C₂¹¹⁺ at a bond length of 0.6, lowest πg state: a two-sided bound from Temple's inequality, and the terms that raise the lower bound

An electron moves around two fixed nuclei on the z axis: A, of charge 6, at z = −0.3, and B, of charge 6, at z = 0.3. Its distances are a from A and b from B. E is the lowest level with angular momentum 1 about the z axis that is odd in z. In atomic units, without the constant Coulomb energy between A and B,
  H = −∇²/2 + V, with V = −6/a − 6/b.
The task is to bound E from both sides, without a basis set. Proved bounds are rounded outwards at each step, starting from unrounded values. The window and the final percentages come from the printed energies, and a number after “at most” is rounded up.

Use the prolate spheroidal coordinates λ = 5(a + b)/3 and μ = 5(a − b)/3, and let p = λ² − μ², so that λ ≥ 1, −1 ≤ μ ≤ 1 and V = −40λ/p. The lowest state is unique and has no nodes beyond those that its symmetry forces, so it is χ times a function of λ and μ that is even in μ, where χ = (x + iy)z. As ∇²χ = 0, ∇²(χf) = χΔf, where Δf = ∇²f + 2∇χ·∇f/χ. Then
  |∇λ|² = 100(λ² − 1)/(9p), |∇μ|² = 100(1 − μ²)/(9p), ∇λ·∇μ = 0, Δλ = 200λ/(3p) − 200/(9λp), Δμ = 200/(9μp) − 200μ/(3p).

Let E₁ be the next level among states of this form, or the start of their continuum if there is none. On these states (H − E)(H − E₁) ≥ 0, as no level lies between. For a trial state with mean ⟨H⟩ < E₁ and variance σ² = ⟨H²⟩ − ⟨H⟩², that gives
  ⟨H⟩ − σ²/(E₁ − ⟨H⟩) ≤ E ≤ ⟨H⟩ (Temple's inequality).
E₁ may be replaced by a proved lower bound that is still above ⟨H⟩, but not by a variational estimate, which is too high. So first bound E₁ from below.

In every state of this symmetry ⟨1/a⟩ = ⟨1/b⟩, so both nuclei may be put at A. Dropping the condition on parity can then only lower each level. The result is hydrogen-like, with levels −72/n², and among all states with this angular momentum about the axis there is one with n = 2 below those with n = 3. This proves E₁ ≥ −8.

So use E₁ ≥ −8. Now take ψ = χP exp(−S). For any function g,
  H(χg exp(−S)) = χ(Wg + ∇S·∇g − Δg/2) exp(−S), with W = V + ΔS/2 − |∇S|²/2.
The variance is the mean square of Hψ/ψ − ⟨H⟩, the deviation of the local energy. Each round shows how much of it lies in a few regions, but chooses its term by scanning a fixed list of 11 terms for P and 2 for S. A constant in a denominator is tried at two values, and the better is used. Terms are ranked by the lower bound that they give. The best term, one of the next four, the one with the lowest ⟨H⟩ and a few drawn at random are shortlisted and optimized more thoroughly, and the best of them is kept. A large variational calculation, which is no part of the proof, is done first to set the regions and the constants, to measure gains and to judge when to stop.
The tables below are only computed. Those of the shortlists use unrounded values, and leave out near-ties with the best. For each state that is kept, P is optimized again after S is rounded, and ⟨H⟩ and σ² are enclosed by quadrature with rigorous error bounds.

Start with S = 1.33λ and P = 1. The local energy is
  W = −133/(9λp) − 17689(λ² − 1)/(1800p) + 13λ/(3p),
so its mean and variance follow from those of its terms, which are shown rounded:
  term | mean | covariances with the terms so far
  1/(λp) | 0.091946 | 0.015864
  (λ² − 1)/p | 0.8926615 | −0.010001, 0.0097706
  λ/p | 0.426395 | 0.021825, −0.013893, 0.034072
Then ⟨H⟩ ≈ −8.2834 and σ² ≤ 0.532. Temple's correction is at most 0.532/0.283 ≤ 1.88, which proves −10.17 ≤ E ≤ −8.283.

Round 1. Of four regions, which may overlap, those with the most variance are:
  region | probability | share of σ² | mean deviation there
  min(a, b) < 0.3 | 7% | 64% | −1.3
  λ < 1.69 | 8% | 66% | −0.7
  μ² < 0.12 | 10% | 10% | 0.52
With S = αλ, some shortlisted terms for P have these values of ∇S·∇g − Δg/2:
  g = 1/(2 + λ): (−100/(λ(2 + λ)²) − 100α(λ² − 1)/(2 + λ)² + 300λ/(2 + λ)² − 100(λ² − 1)/(2 + λ)³)/(9p)
With all the parameters optimized again for each shortlisted term:
  term | its coefficient | ⟨H⟩ | σ² | lower bound
  1/(2 + λ) in P | 200000 | −8.2954 | 0.309 | −9.34
  μ² in S | −0.12 | −8.2917 | 0.242 | −9.121
  1/(2 + λ + μ) + 1/(2 + λ − μ) in P | −10 | −8.3033 | 0.0496 | −8.467
Keep 1/(2 + λ + μ) + 1/(2 + λ − μ) in P. Rounded, S = 1.02λ and P = 1 − 10(1/(2 + λ + μ) + 1/(2 + λ − μ)).
Then ⟨H⟩ ≈ −8.3034 and σ² ≤ 0.0496. Temple's correction is at most 0.0496/0.303 ≤ 0.164, which proves −8.468 ≤ E ≤ −8.303.

Round 2. Of four regions, which may overlap, those with the most variance are:
  region | probability | share of σ² | mean deviation there
  min(a, b) < 0.3 | 7% | 56% | −0.15
  λ < 1.69 | 8% | 59% | −0.12
  μ² < 0.12 | 10% | 17% | 0.16
With S = αλ, some shortlisted terms for P have these values of ∇S·∇g − Δg/2:
  g = μ²: 100(7μ² − 3)/(9p)
  g = 1/λ: (100α/λ² + 200/λ − 100α)/(9p)
  g = λ²: (100(3 − 7λ²) + 200α(λ³ − λ))/(9p)
With all the parameters optimized again for each shortlisted term:
  term | its coefficient | ⟨H⟩ | σ² | lower bound
  μ² in P | 0.39 | −8.3043 | 0.0383 | −8.430
  1/λ in P | −1.0 | −8.3037 | 0.0189 | −8.366
  μ² in S | −0.035 | −8.3039 | 0.0440 | −8.449
  λ² in P | no gain (meaning under about 1% of what is left to gain)
Keep 1/λ in P, although μ² in P gives a lower ⟨H⟩. Rounded, S = 0.92λ and P = 1 − 5.6(1/(2 + λ + μ) + 1/(2 + λ − μ)) − 1/λ.
Then ⟨H⟩ ≈ −8.30370 and σ² ≤ 0.0190. Temple's correction is at most 0.0190/0.303 ≤ 0.0628, which proves −8.3665 ≤ E ≤ −8.3036.

Round 3. Of four regions, which may overlap, those with the most variance are:
  region | probability | share of σ² | mean deviation there
  min(a, b) < 0.3 | 7% | 16% | −0.06
  λ < 1.69 | 8% | 17% | within ±0.005
  μ² < 0.12 | 10% | 19% | 0.16
With S = αλ, some shortlisted terms for P have these values of ∇S·∇g − Δg/2:
  g = λ: (100/λ + 100α(λ² − 1) − 300λ)/(9p)
  g = μ⁶: 100(11μ⁶ − 7μ⁴)/(3p)
With all the parameters optimized again for each shortlisted term:
  term | its coefficient | ⟨H⟩ | σ² | lower bound
  λ in P | −0.045 | −8.3046514 | 0.0118 | −8.3432
  μ² in P | 0.16 | −8.3051691 | 0.00153 | −8.31020
  μ² in S | −0.11 | −8.3052608 | 4.66×10⁻⁵ | −8.305413
  λ² in P | −0.0033 | −8.3044155 | 0.0112 | −8.3413
  μ⁶ in P | −0.024 | −8.3041332 | 0.0164 | −8.3581
Keep μ² in S. Rounded, S = 1.23λ − 0.105μ² and P = 1 + 0.05(1/(2 + λ + μ) + 1/(2 + λ − μ)) + 0.561/λ.
Then ⟨H⟩ ≈ −8.3052611 and σ² ≤ 4.76×10⁻⁵. Temple's correction is at most 4.76×10⁻⁵/0.305 ≤ 1.57×10⁻⁴, which proves −8.305419 ≤ E ≤ −8.305261.

Round 4. Of four regions, which may overlap, those with the most variance are:
  region | probability | share of σ² | mean deviation there
  min(a, b) < 0.3 | 7% | 44% | −0.008
  λ < 1.69 | 8% | 45% | −0.006
  μ² < 0.12 | 10% | 19% | 0.0085
With S = αλ + βμ², some shortlisted terms for P have these values of ∇S·∇g − Δg/2:
  g = λ: (100/λ + 100α(λ² − 1) − 300λ)/(9p)
  g = μ²: (100(7μ² − 3) + 400β(μ² − μ⁴))/(9p)
  g = λ³: (600(λ − 2λ³) + 300α(λ⁴ − λ²))/(9p)
With all the parameters optimized again for each shortlisted term:
  term | its coefficient | ⟨H⟩ | σ² | lower bound
  λ in P | no gain
  1/(5 + λ + μ) + 1/(5 + λ − μ) in P | 0.51 | −8.3052634 | 1.33×10⁻⁵ | −8.305307
  μ² in P | 0.020 | −8.3052634 | 1.71×10⁻⁵ | −8.305319
  λ³ in P | 0.000064 | −8.3052626 | 2.68×10⁻⁵ | −8.305350
Keep 1/(5 + λ + μ) + 1/(5 + λ − μ) in P. Rounded, S = 1.223λ − 0.106μ² and P = 1 − 0.042(1/(2 + λ + μ) + 1/(2 + λ − μ)) + 0.63/λ + 0.49(1/(5 + λ + μ) + 1/(5 + λ − μ)).
Then ⟨H⟩ ≈ −8.30526342 and σ² ≤ 1.36×10⁻⁵. Temple's correction is at most 1.36×10⁻⁵/0.305 ≤ 4.46×10⁻⁵, which proves −8.3053081 ≤ E ≤ −8.3052634.
In one more round, the computed lower bound comes within the search's tolerance of the large calculation's E, and the search stops without proving it.

The window is 4.5×10⁻⁵ wide, at most 5.4×10⁻⁶ of the binding energy below the continuum for this symmetry at 0. The large variational calculation gives E ≈ −8.3052637 and E₁ ≤ −4.55 (computed). So 99% of the window lies below E, and a better bound on E₁ could cut Temple's correction by at most 92%.